# What squares of pair operators can't prove: 6 electrons in 6 orbitals of the molecule BC(C)BC=C

The molecule C₄H₁₀B₂ (SMILES BC(C)BC=C, with its heavy atoms numbered from the left). Bond lengths in Å: B4–C5 1.55; C5–C6 1.33. We keep 6 electrons in 6 localized RHF/6-31G orbitals, and freeze the other 38. Filled in the mean field: 1 = σ(B4–C5), 2 = σ(C5–C6), 3 = π(C5–C6). Empty: 4 = σ*(C5–C6), 5 = p(B4), 6 = σ*(B4–C5). Only the repulsion integrals that round to at least 10 millihartree in size are kept, and the mean field of the others is included in h.

H = Σ h_pq E_pq + ½ Σ (pq|rs) (E_pq E_rs − δ_qr E_ps), where E_pq = a†_p↑ a_q↑ + a†_p↓ a_q↓. It is defined by these rounded integrals, in millihartree, with h_pq = h_qp and (pq|rs) = (qp|rs) = (rs|pq). Any others are zero.
h11 = −2897, h22 = −3383, h33 = −2489, h44 = −2104, h55 = −1625, h66 = −1850, h12 = −129, h13 = −1, h14 = −81, h16 = 379, h24 = −169, h26 = 44, h35 = 182, h45 = −9, h46 = 49, h56 = 1
(11|11) = 671, (11|22) = 416, (11|33) = 386, (11|44) = 434, (11|55) = 412, (11|66) = 593, (22|22) = 757, (22|33) = 495, (22|44) = 681, (22|55) = 264, (22|66) = 400, (33|33) = 428, (33|44) = 480, (33|55) = 265, (33|66) = 362, (44|44) = 666, (44|55) = 266, (44|66) = 417, (55|55) = 474, (55|66) = 427, (66|66) = 573
(12|12) = 16, (13|13) = 27, (14|14) = 22, (15|15) = 23, (16|16) = 132, (23|23) = 58, (24|24) = 146, (26|26) = 15, (34|34) = 25, (35|35) = 27, (36|36) = 12, (46|46) = 20, (56|56) = 33
(11|12) = 20, (11|16) = −55, (11|24) = 91, (11|26) = −22, (22|14) = 32, (22|16) = −104, (22|35) = −71, (33|14) = 14, (33|16) = −70, (33|35) = −46, (44|14) = 22, (44|16) = −113, (44|35) = −67, (55|16) = 66, (55|24) = 31, (55|26) = −12, (55|35) = 48, (66|12) = 14, (66|16) = −33, (66|24) = 89, (66|26) = −16, (66|35) = 11
(12|14) = 13, (12|24) = 13, (12|26) = −13, (12|46) = −14, (13|15) = 12, (13|23) = 15, (13|36) = −10, (13|56) = 19, (14|24) = −10, (14|26) = −12, (14|46) = −18, (15|56) = 26, (16|24) = −42, (16|35) = 38, (16|46) = −10, (23|25) = −18, (26|46) = 15

Proved bounds are rounded outwards, and gaps and percentages come from the printed numbers. Means, estimates and other approximate numbers below are rounded one at a time, so a list of them can miss its exact total in the last digit, and one that shows as zero may just be small.

A lower bound L on the lowest energy E of 6 electrons is proved by writing H − L as a sum of squares |A|² = A†A, plus terms that vanish for 6 electrons. Suppose that each A is a linear combination of annihilators and products of two annihilators, or is the adjoint of one. These are the D and Q conditions on the two-electron density matrix. How high can L be? It can't exceed the mean of H under any linear rule for taking means that gives 1 the mean 1, those vanishing terms the mean 0, and each such square a nonnegative mean, even if no state has those means. The aim is to build such a rule by hand, with as low an energy as possible, and then to find a square of another type that rules it out.

## How pairs couple

The mean-field determinant Φ = |222000⟩ has the energy −2·2897 − 2·3383 − 2·2489 + 671 + 757 + 428 + 4·416 + 4·386 + 4·495 − 2·16 − 2·27 − 2·58 = −10696. Let P_pp = a_p↓ a_p↑ and P_pq = a_q↓ a_p↑ + a_p↓ a_q↑ remove singlet pairs, and let R_pq = (√2 a_q↑ a_p↑, a_q↓ a_p↑ + a_q↑ a_p↓, √2 a_q↓ a_p↓) remove a triplet pair. Write P12 for P_pq with p = 1 and q = 2, and so on. Each of these operators with p ≠ q is √2 times a normalized one.

H moves a normalized pair from the filled orbitals i, j to the empty orbitals a, b with the amplitude (ia|jb) + (ib|ja) for a singlet and (ia|jb) − (ib|ja) for a triplet, except that each doubly occupied orbital brings a factor 1/√2. Where that factor occurs once, we use 0.7, which keeps the numbers rational and just shrinks that excitation by 1%.

| singlet from | to 44 | to 45 | to 46 | to 55 | to 56 | to 66 |
| --- | --- | --- | --- | --- | --- | --- |
| 11 | 22 | 0 | 0 | 23 | 0 | 132 |
| 12 | −14 | 0 | −54 | 0 | 0 | 0 |
| 13 | 0 | 0 | 0 | 0 | 38 | 0 |
| 22 | 146 | 0 | 0 | 0 | 0 | 15 |
| 23 | 0 | 0 | 0 | 0 | 0 | 0 |
| 33 | 25 | 0 | 0 | 27 | 0 | 12 |

| triplet from | to 45 | to 46 | to 56 |
| --- | --- | --- | --- |
| 12 | 0 | 30 | 0 |
| 13 | 0 | 0 | −38 |
| 23 | 0 | 0 | 0 |

## A density matrix that no state has

In a real state, each excitation with the amplitude t has to be paid for with a probability t² of being excited. But pair operators can't tell whether several excitations share the same probability. Choose some filled orbitals and as many empty ones, and let Ω be Φ with all the electrons of the first moved into the second. Match the pairs in the first set one-to-one with those in the second, singlets with singlets and triplets with triplets, and let χ be the sum of those pair excitations of Φ, each with the sign that lowers the energy. Then take means with
ρ = (|Φ⟩⟨Φ| + t |χ⟩⟨Φ| + t |Φ⟩⟨χ| + t² |Ω⟩⟨Ω|)/(1 + t²).
With two or more orbitals in each set, this isn't a positive operator. But if A removes two electrons, with the vectors of coefficients x on the chosen filled pairs and y on the chosen empty ones, then |AΦ| ≥ |x|, |AΩ| ≥ |y| and |⟨Aχ|AΦ⟩| ≤ |x||y|. So the mean of |A|² is at least (|x| − t|y|)²/(1 + t²) ≥ 0. The same holds if A adds two, with x and y exchanged, and operators that add or remove one electron don't see χ at all. With v = −⟨χ|H|Φ⟩, which is the sum of the sizes of the matched amplitudes with each triplet counted three times, and Δ for the energy of Ω above Φ, the mean of H lies (2tv − t²Δ)/(1 + t²) below that in Φ. The best t makes this √(Δ²/4 + v²) − Δ/2. Of the choices that empty just one orbital, the table has only the main ones.

| emptied | filled | v for the best matching | Δ | lowering |
| --- | --- | --- | --- | --- |
| 1 | 6 | 132 | 1868 | 9.3 |
| 2 | 4 | 146 | 2533 | 8.4 |
| 12 | 45 | 23 + 146 = 169 | 3768 | 7.6 |
| 12 | 46 | 132 + 54 + 146 + 3·30 = 422 | 4399 | 40.1 |
| 12 | 56 | 132 | 4315 | 4.0 |
| 13 | 45 | 22 + 27 = 49 | 2921 | 0.8 |
| 13 | 46 | 132 + 25 = 157 | 3648 | 6.7 |
| 13 | 56 | 132 + 38 + 27 + 3·38 = 311 | 3052 | 31.4 |
| 23 | 45 | 146 + 27 = 173 | 3613 | 8.3 |
| 23 | 46 | 146 + 12 = 158 | 4332 | 5.8 |
| 23 | 56 | 15 + 27 = 42 | 5022 | 0.4 |
| 123 | 456 | 132 + 54 + 38 + 146 + 27 + 3·30 + 3·38 = 601 | 5585 | 63.9 |

The best choice has Ω = |000222⟩ and
χ = (−P66†P11 + 0.5 P46†P12 − 0.5 P56†P13 − P44†P22 − P55†P33 − 0.5 R46†·R12 + 0.5 R56†·R13) Φ.
The best t is the unrounded lowering divided by v, so take t = 0.11. The mean of H is then −10696 − 64.6415/1.0121 ≤ −10759.8, and no proof from these squares can give a higher L.

For comparison, diagonalizing gives E ≈ −10721.4, and solving the semidefinite program shows that the best such proof gives L ≈ −10783.8 (both computed, not proved). So the true correlation energy is about 25.4, these squares allow 87.8, and ρ accounts for 62% of the difference.

## Looking for a square that it makes negative

The flaw in ρ is that one rare event, Ω, supports many excitations at once. An operator that undoes one electron's excitation can see that, because it meets every pair excitation that this electron is part of. So try squares of A + Σ c B, where A is E_ia, or the spin vector S_ia = ½ a_i† σ a_a with σ the Pauli matrices, and each B is an excitation E_bj or S_bj. Here i and j are among the orbitals that Ω empties, and a and b among those that it fills. Leaving out the factor 1/(1 + t²), the mean of |E_ia|² is 2t², from Ω, that of |E_bj|² is 2, from Φ, and that of E_ia†E_bj is t m, where m = ⟨χ|E_ai E_bj|Φ⟩. Different B have no cross terms. The best coefficients are therefore c = −t m/2, and leave (2 − Σ m²/2) t². For spin vectors, with m = ⟨χ|S_ai·S_bj|Φ⟩, each 2 becomes 1.5.

| A | m | lowest mean, divided by t² |
| --- | --- | --- |
| E16 | −2 with E61, 4 with E42, −4 with E53 | −16.00 |
| E24 | 4 with E61, −2 with E42 | −8.00 |
| E25 | none | 2.00 |
| E34 | none | 2.00 |
| E35 | −4 with E61, −2 with E53 | −8.00 |
| S25 | none | 1.50 |
| S34 | none | 1.50 |

The lowest mean is exactly zero for the other choices of A, which are E14, E15, E26, E36, S14, S15, S16, S24, S26, S35 and S36.

So ρ fails the G condition. Take the square |E16 + 0.11 E61 − 0.22 E42 + 0.22 E53|². Its values in Φ, between Φ and χ, and in Ω are 0.2178, −1.98 and 2, so its mean is
(0.2178 − 3.96 t + 2 t²)/(1 + t²) ≈ −0.19.
A square can't have a negative mean in any state, so no state, pure or mixed, has the one- and two-electron density matrices of ρ.

## What such squares add to the proof

A square can raise L only if it is negative under every rule that reaches L, and it stays useful in a tight proof only if it is nearly zero in the true ground state. These can pull apart, so beside each of the most negative ones, up to five in all, try the same operators with the coefficients that make it smallest in the ground state. The last column is the rise in the best L when that one square is allowed too (computed, not proved).

| operator to square | mean with ρ | mean in the ground state | rise in L |
| --- | --- | --- | --- |
| E16 + 0.11 E61 − 0.22 E42 + 0.22 E53 | −0.191 | 0.135 | 13.1 |
| E16 + 0.07 E61 − 0.03 E42 + 0.05 E53 | −0.060 | 0.000 | 25.0 |
| E24 − 0.22 E61 + 0.11 E42 | −0.096 | 0.081 | 7.1 |
| E24 − 0.03 E61 + 0.06 E42 | −0.019 | 0.000 | 13.5 |
| E35 + 0.22 E61 + 0.11 E53 | −0.096 | 0.071 | 0.5 |
| E35 + 0.05 E61 + 0.03 E53 | −0.026 | 0.002 | 0.0 |

## Result

It is proved that squares of pair operators alone can't give a bound above −10759.8 for this Hamiltonian, which is about 38 millihartree below the computed E. With all the squares in the last table they would give about −10747.7, and with every square of a one-electron operator (the full G condition) about −10723.2.

# The same method for 6 electrons in 6 orbitals of the molecule BC(C)BC=C with its C5–C6 bond stretched to 1.90 Å

The molecule C₄H₁₀B₂ (SMILES BC(C)BC=C, with its heavy atoms numbered from the left), with its C5–C6 bond stretched from 1.33 to 1.90 Å. Bond lengths in Å: B4–C5 1.55. We keep 6 electrons in 6 localized RHF/6-31G orbitals, and freeze the other 38. Filled in the mean field: 1 = σ(B4–C5), 2 = σ(C5–C6), 3 = π(C5–C6). Empty: 4 = σ*(C5–C6), 5 = p(B4), 6 = σ*(B4–C5). Only the repulsion integrals that round to at least 10 millihartree in size are kept, and the mean field of the others is included in h.

H = Σ h_pq E_pq + ½ Σ (pq|rs) (E_pq E_rs − δ_qr E_ps), where E_pq = a†_p↑ a_q↑ + a†_p↓ a_q↓. It is defined by these rounded integrals, in millihartree, with h_pq = h_qp and (pq|rs) = (qp|rs) = (rs|pq). Any others are zero.
h11 = −2795, h22 = −2570, h33 = −2159, h44 = −2223, h55 = −1576, h66 = −1694, h12 = −119, h13 = −1, h14 = −52, h16 = 314, h24 = −233, h26 = 29, h35 = 162, h45 = −10, h46 = 62, h56 = 1
(11|11) = 674, (11|22) = 350, (11|33) = 390, (11|44) = 426, (11|55) = 412, (11|66) = 588, (22|22) = 572, (22|33) = 389, (22|44) = 544, (22|55) = 245, (22|66) = 323, (33|33) = 371, (33|44) = 410, (33|55) = 282, (33|66) = 356, (44|44) = 584, (44|55) = 273, (44|66) = 391, (55|55) = 456, (55|66) = 432, (66|66) = 566
(12|12) = 16, (13|13) = 40, (14|14) = 31, (15|15) = 19, (16|16) = 128, (23|23) = 33, (24|24) = 152, (26|26) = 11, (34|34) = 19, (35|35) = 44, (36|36) = 14, (46|46) = 21, (56|56) = 35
(11|14) = −15, (11|16) = −64, (11|24) = 112, (11|26) = −21, (22|12) = 25, (22|14) = 34, (22|16) = −70, (22|24) = −32, (22|35) = −65, (33|12) = 10, (33|16) = −60, (33|24) = 31, (33|35) = −43, (44|12) = 22, (44|14) = 26, (44|16) = −104, (44|24) = 32, (44|35) = −71, (55|16) = 52, (55|24) = 48, (55|26) = −18, (55|35) = 55, (66|14) = −13, (66|16) = −26, (66|24) = 100, (66|26) = −19, (66|35) = 13
(12|14) = 20, (12|16) = −13, (12|46) = −13, (13|23) = 13, (13|36) = −10, (13|56) = 26, (14|26) = −10, (14|46) = −21, (15|36) = 12, (15|56) = 20, (16|24) = −42, (16|35) = 52, (23|25) = −12, (26|46) = 13

A lower bound L on the lowest energy E of 6 electrons is proved by writing H − L as a sum of squares |A|² = A†A, plus terms that vanish for 6 electrons. Suppose that each A is a linear combination of annihilators and products of two annihilators, or is the adjoint of one.

## How pairs couple

The mean-field determinant Φ = |222000⟩ has the energy −2·2795 − 2·2570 − 2·2159 + 674 + 572 + 371 + 4·350 + 4·390 + 4·389 − 2·16 − 2·40 − 2·33 = −9093.

| singlet from | to 44 | to 45 | to 46 | to 55 | to 56 | to 66 |
| --- | --- | --- | --- | --- | --- | --- |
| 11 | 31 | 0 | 0 | 19 | 0 | 128 |
| 12 | 0 | 0 | −52 | 0 | 0 | 0 |
| 13 | 0 | 0 | 0 | 0 | 64 | 0 |
| 22 | 152 | 0 | 0 | 0 | 0 | 11 |
| 23 | 0 | 0 | 0 | 0 | 0 | 0 |
| 33 | 19 | 0 | 0 | 44 | 0 | 14 |

| triplet from | to 45 | to 46 | to 56 |
| --- | --- | --- | --- |
| 12 | 0 | 32 | 0 |
| 13 | 0 | 0 | −40 |
| 23 | 0 | 0 | 0 |

## A density matrix that no state has

Of the choices that empty just one orbital, the table has only the main ones.

| emptied | filled | v for the best matching | Δ | lowering |
| --- | --- | --- | --- | --- |
| 1 | 6 | 128 | 1912 | 8.5 |
| 2 | 4 | 152 | 1092 | 20.8 |
| 12 | 45 | 19 + 152 = 171 | 2322 | 12.5 |
| 12 | 46 | 128 + 52 + 152 + 3·32 = 428 | 2982 | 60.2 |
| 12 | 56 | 128 | 3722 | 4.4 |
| 13 | 45 | 31 + 44 = 75 | 1911 | 2.9 |
| 13 | 46 | 128 + 19 = 147 | 2505 | 8.6 |
| 13 | 56 | 128 + 64 + 44 + 3·40 = 356 | 2915 | 42.8 |
| 23 | 45 | 152 + 44 = 196 | 1963 | 19.4 |
| 23 | 46 | 152 + 14 = 166 | 2753 | 10.0 |
| 23 | 56 | 11 + 44 = 55 | 4023 | 0.8 |
| 123 | 456 | 128 + 52 + 64 + 152 + 44 + 3·32 + 3·40 = 656 | 3985 | 105.2 |

The best choice has Ω = |000222⟩ and
χ = (−P66†P11 + 0.5 P46†P12 − 0.5 P56†P13 − P44†P22 − P55†P33 − 0.5 R46†·R12 + 0.5 R56†·R13) Φ.
The best t is the unrounded lowering divided by v, so take t = 0.16. The mean of H is then −9093 − 107.904/1.0256 ≤ −9198.2, and no proof from these squares can give a higher L.

For comparison, diagonalizing gives E ≈ −9134.7, and solving the semidefinite program shows that the best such proof gives L ≈ −9235.4 (both computed, not proved). So the true correlation energy is about 41.7, these squares allow 142.4, and ρ accounts for 63% of the difference.

## Looking for a square that it makes negative

| A | m | lowest mean, divided by t² |
| --- | --- | --- |
| E16 | −2 with E61, 4 with E42, −4 with E53 | −16.00 |
| E24 | 4 with E61, −2 with E42 | −8.00 |
| E25 | none | 2.00 |
| E34 | none | 2.00 |
| E35 | −4 with E61, −2 with E53 | −8.00 |
| S25 | none | 1.50 |
| S34 | none | 1.50 |

The lowest mean is exactly zero for the other choices of A, which are E14, E15, E26, E36, S14, S15, S16, S24, S26, S35 and S36.

So ρ fails the G condition. Take the square |E16 + 0.16 E61 − 0.32 E42 + 0.32 E53|². Its values in Φ, between Φ and χ, and in Ω are 0.4608, −2.88 and 2, so its mean is
(0.4608 − 5.76 t + 2 t²)/(1 + t²) ≈ −0.40.
A square can't have a negative mean in any state, so no state, pure or mixed, has the one- and two-electron density matrices of ρ.

## What such squares add to the proof

The last column is the rise in the best L when that one square is allowed too (computed, not proved).

| operator to square | mean with ρ | mean in the ground state | rise in L |
| --- | --- | --- | --- |
| E16 + 0.16 E61 − 0.32 E42 + 0.32 E53 | −0.399 | 0.313 | 26.6 |
| E16 + 0.06 E61 − 0.03 E42 + 0.06 E53 | −0.084 | 0.001 | 27.3 |
| E24 − 0.32 E61 + 0.16 E42 | −0.200 | 0.165 | 17.6 |
| E24 − 0.03 E61 + 0.14 E42 | −0.035 | 0.001 | 19.4 |
| E35 + 0.32 E61 + 0.16 E53 | −0.200 | 0.159 | 3.3 |
| E35 + 0.06 E61 + 0.05 E53 | −0.044 | 0.004 | 0.0 |

## Result

It is proved that squares of pair operators alone can't give a bound above −9198.2 for this Hamiltonian, which is about 64 millihartree below the computed E. With all the squares in the last table they would give about −9185.2, and with every square of a one-electron operator (the full G condition) about −9137.9.

# The same method for 6 electrons in 6 orbitals of the molecule BC(C)BC=C with its C5–C6 bond stretched to 2.80 Å

The molecule C₄H₁₀B₂ (SMILES BC(C)BC=C, with its heavy atoms numbered from the left), with its C5–C6 bond stretched from 1.33 to 2.80 Å. Bond lengths in Å: B4–C5 1.55. We keep 6 electrons in 6 localized RHF/6-31G orbitals, and freeze the other 38. Filled in the mean field: 1 = σ(B4–C5), 2 = sp(C6), 3 = π(B4–C5). Empty: 4 = p(C5), 5 = π*(B4–C5), 6 = σ*(B4–C5). Only the repulsion integrals that round to at least 10 millihartree in size are kept, and the mean field of the others is included in h.

H = Σ h_pq E_pq + ½ Σ (pq|rs) (E_pq E_rs − δ_qr E_ps), where E_pq = a†_p↑ a_q↑ + a†_p↓ a_q↓. It is defined by these rounded integrals, in millihartree, with h_pq = h_qp and (pq|rs) = (qp|rs) = (rs|pq). Any others are zero.
h11 = −2677, h22 = −1931, h33 = −2106, h44 = −2228, h55 = −1536, h66 = −1570, h12 = −12, h14 = −22, h16 = 257, h23 = −10, h24 = −127, h35 = 231, h46 = 110, h56 = −9
(11|11) = 658, (11|22) = 215, (11|33) = 482, (11|44) = 507, (11|55) = 420, (11|66) = 575, (22|22) = 611, (22|33) = 218, (22|44) = 292, (22|55) = 171, (22|66) = 194, (33|33) = 468, (33|44) = 467, (33|55) = 363, (33|66) = 430, (44|44) = 614, (44|55) = 334, (44|66) = 442, (55|55) = 450, (55|66) = 446, (66|66) = 563
(13|13) = 68, (14|14) = 59, (15|15) = 20, (16|16) = 123, (24|24) = 39, (34|34) = 25, (35|35) = 82, (36|36) = 24, (46|46) = 28, (56|56) = 38
(11|12) = −10, (11|14) = −30, (11|16) = −72, (11|24) = 59, (11|35) = −45, (22|14) = 26, (22|16) = −26, (22|24) = −83, (22|35) = −31, (33|16) = −75, (33|24) = 52, (33|35) = −80, (44|14) = 18, (44|16) = −122, (44|24) = 65, (44|35) = −109, (55|14) = −17, (55|16) = 31, (55|24) = 34, (55|26) = −10, (55|35) = 35, (66|12) = −11, (66|14) = −26, (66|16) = −16, (66|24) = 50, (66|26) = −11
(12|14) = 12, (13|36) = −18, (13|56) = 39, (14|16) = −12, (14|35) = −10, (14|46) = −34, (15|36) = 20, (15|56) = 10, (16|24) = −17, (16|35) = 76, (24|35) = −15, (34|45) = −14

A lower bound L on the lowest energy E of 6 electrons is proved by writing H − L as a sum of squares |A|² = A†A, plus terms that vanish for 6 electrons. Suppose that each A is a linear combination of annihilators and products of two annihilators, or is the adjoint of one.

## How pairs couple

The mean-field determinant Φ = |222000⟩ has the energy −2·2677 − 2·1931 − 2·2106 + 658 + 611 + 468 + 4·215 + 4·482 + 4·218 − 2·68 = −8167.

| singlet from | to 44 | to 45 | to 46 | to 55 | to 56 | to 66 |
| --- | --- | --- | --- | --- | --- | --- |
| 11 | 59 | 0 | −16.8 | 20 | 0 | 123 |
| 12 | 0 | 0 | −17 | 0 | 0 | 0 |
| 13 | 0 | −10 | 0 | 0 | 96 | 0 |
| 22 | 39 | 0 | 0 | 0 | 0 | 0 |
| 23 | 0 | −15 | 0 | 0 | 0 | 0 |
| 33 | 25 | 0 | 0 | 82 | 0 | 24 |

| triplet from | to 45 | to 46 | to 56 |
| --- | --- | --- | --- |
| 12 | 0 | 17 | 0 |
| 13 | −10 | 0 | −56 |
| 23 | −15 | 0 | 0 |

## A density matrix that no state has

Of the choices that empty just one orbital, the table has only the main ones.

| emptied | filled | v for the best matching | Δ | lowering |
| --- | --- | --- | --- | --- |
| 1 | 4 | 59 | 1110 | 3.1 |
| 1 | 6 | 123 | 1915 | 7.9 |
| 3 | 4 | 25 | 238 | 2.6 |
| 3 | 5 | 82 | 782 | 8.5 |
| 12 | 45 | 59 | 2401 | 1.4 |
| 12 | 46 | 123 + 17 + 39 + 3·17 = 230 | 3206 | 16.4 |
| 12 | 56 | 123 | 3892 | 3.9 |
| 13 | 45 | 59 + 10 + 82 + 3·10 = 181 | 1562 | 20.7 |
| 13 | 46 | 123 + 25 = 148 | 2075 | 10.5 |
| 13 | 56 | 123 + 96 + 82 + 3·56 = 469 | 2885 | 74.3 |
| 23 | 45 | 39 + 15 + 82 + 3·15 = 181 | 1893 | 17.2 |
| 23 | 46 | 39 + 24 = 63 | 2728 | 1.5 |
| 23 | 56 | 82 | 3674 | 1.8 |
| 123 | 456 | 123 + 17 + 96 + 39 + 15 + 82 + 3·17 + 3·56 + 3·15 = 636 | 3882 | 101.5 |

The best choice has Ω = |000222⟩ and
χ = (−P66†P11 + 0.5 P46†P12 − 0.5 P56†P13 − P44†P22 + 0.5 P45†P23 − P55†P33 − 0.5 R46†·R12 + 0.5 R56†·R13 + 0.5 R45†·R23) Φ.
The best t is the unrounded lowering divided by v, so take t = 0.16. The mean of H is then −8167 − 104.1408/1.0256 ≤ −8268.5, and no proof from these squares can give a higher L.

For comparison, diagonalizing gives E ≈ −8206.5, and solving the semidefinite program shows that the best such proof gives L ≈ −8343.4 (both computed, not proved). So the true correlation energy is about 39.5, these squares allow 176.4, and ρ accounts for 45% of the difference.

## Looking for a square that it makes negative

| A | m | lowest mean, divided by t² |
| --- | --- | --- |
| E16 | −2 with E61, 4 with E42, −4 with E53 | −16.00 |
| E24 | 4 with E61, −2 with E42, 4 with E53 | −16.00 |
| E35 | −4 with E61, 4 with E42, −2 with E53 | −16.00 |

The lowest mean is exactly zero for the other choices of A, which are E14, E15, E25, E26, E34, E36, S14, S15, S16, S24, S25, S26, S34, S35 and S36.

So ρ fails the G condition. Take the square |E16 + 0.16 E61 − 0.32 E42 + 0.32 E53|². Its values in Φ, between Φ and χ, and in Ω are 0.4608, −2.88 and 2, so its mean is
(0.4608 − 5.76 t + 2 t²)/(1 + t²) ≈ −0.40.
A square can't have a negative mean in any state, so no state, pure or mixed, has the one- and two-electron density matrices of ρ.

## What such squares add to the proof

The last column is the rise in the best L when that one square is allowed too (computed, not proved).

| operator to square | mean with ρ | mean in the ground state | rise in L |
| --- | --- | --- | --- |
| E16 + 0.16 E61 − 0.32 E42 + 0.32 E53 | −0.399 | 0.314 | 31.7 |
| E16 + 0.06 E61 − 0.02 E42 + 0.08 E53 | −0.092 | 0.002 | 15.7 |
| E24 − 0.32 E61 + 0.16 E42 − 0.32 E53 | −0.399 | 0.377 | 10.2 |
| E24 − 0.02 E61 + 0.03 E42 − 0.04 E53 | −0.038 | 0.003 | 0.0 |
| E35 + 0.32 E61 − 0.32 E42 + 0.16 E53 | −0.399 | 0.296 | 23.1 |
| E35 + 0.08 E61 − 0.04 E42 + 0.11 E53 | −0.129 | 0.016 | 0.1 |

## Result

It is proved that squares of pair operators alone can't give a bound above −8268.5 for this Hamiltonian, which is about 62 millihartree below the computed E. With all the squares in the last table they would give about −8299.2, and with every square of a one-electron operator (the full G condition) about −8212.2.